Lehmann's and Ritz's bounds from two functions for a quadratic-plus-quartic potential on the line

A particle on the line has H = −d²/dx² + V with V = 2x⁴ − 2x² (ħ²/2m = 1). E₀ < E₁ < … are its levels among even states. Enclose E₀ and E₁ with 2 × 2 matrices.

Bounds, including those on roots, are rounded outwards (lower ones down, upper ones up). Percentage gaps come from the rounded numbers as printed.

By symmetry all formulas are written for x > 0.

The harmonic potential V₀ = 4x² has levels eₙ = 2(4n + 1). Since
  V − V₀ + 9/2 = 2x⁴ − 6x² + 9/2 = 2(x² − 3/2)² ≥ 0
min–max gives E₂ ≥ 18 − 9/2 = 27/2.

Put K = H − 27/2, and take χ₁ = φ = e^(−x²) and χ₂ = x²φ. Then Kχ₁ = (2x⁴ − 6x² − 23/2)φ and Kχ₂ = (2x⁶ − 6x⁴ − 7x²/2 − 2)φ. Averaging over the normalized φ², ⟨xⁿ⁺²⟩/⟨xⁿ⟩ = (n + 1)/4, so ⟨x²⟩ = 1/4, ⟨x⁴⟩ = 3/16, ⟨x⁶⟩ = 15/64, ⟨x⁸⟩ = 105/256, ⟨x¹⁰⟩ = 945/1024 and ⟨x¹²⟩ = 10395/4096. Then
  A₁₁ = (χ₁, Kχ₁) = ⟨2x⁴ − 6x² − 23/2⟩ = 3/8 − 3/2 − 23/2 = −101/8
  A₁₂ = (χ₁, Kχ₂) = ⟨2x⁶ − 6x⁴ − 7x²/2 − 2⟩ = 15/32 − 9/8 − 7/8 − 2 = −113/32
  A₂₂ = (χ₂, Kχ₂) = ⟨2x⁸ − 6x⁶ − 7x⁴/2 − 2x²⟩ = 105/128 − 45/32 − 21/32 − 1/2 = −223/128
  B₁₁ = (Kχ₁, Kχ₁) = ⟨4x⁸ − 24x⁶ − 10x⁴ + 138x² + 529/4⟩ = 105/64 − 45/8 − 15/8 + 69/2 + 529/4 = 10297/64
  B₁₂ = (Kχ₁, Kχ₂) = ⟨4x¹⁰ − 24x⁸ + 6x⁶ + 86x⁴ + 209x²/4 + 23⟩ = 945/256 − 315/32 + 45/32 + 129/8 + 209/16 + 23 = 12145/256
  B₂₂ = (Kχ₂, Kχ₂) = ⟨4x¹² − 24x¹⁰ + 22x⁸ + 34x⁶ + 145x⁴/4 + 14x² + 4⟩ = 10395/1024 − 2835/128 + 1155/128 + 255/32 + 435/64 + 7/2 + 4 = 19755/1024
and the overlaps are S = [[1, 1/4], [1/4, 3/16]]. A is negative definite, with determinant 4877/512.

Write E = 27/2 − s. Ritz's det(A + sS) = 0 is 64s² − 1200s + 4877 = 0, with roots of at least 12.793 and 5.956. Lehmann's det(B + sA) = 0 is 312128s² − 6186864s + 27958105 = 0, with roots of at most 12.853 and 6.97. The latter is Ritz's method for 1/K on the vectors Kχ, and gives lower bounds on E₀ and E₁, since K has no third negative level.

So 0.647 ≤ E₀ ≤ 0.707 and 6.530 ≤ E₁ ≤ 7.544, gaps of 0.90% and 15% of the numerical spacing. The uncertified numerical values are 0.6759 and 7.3237.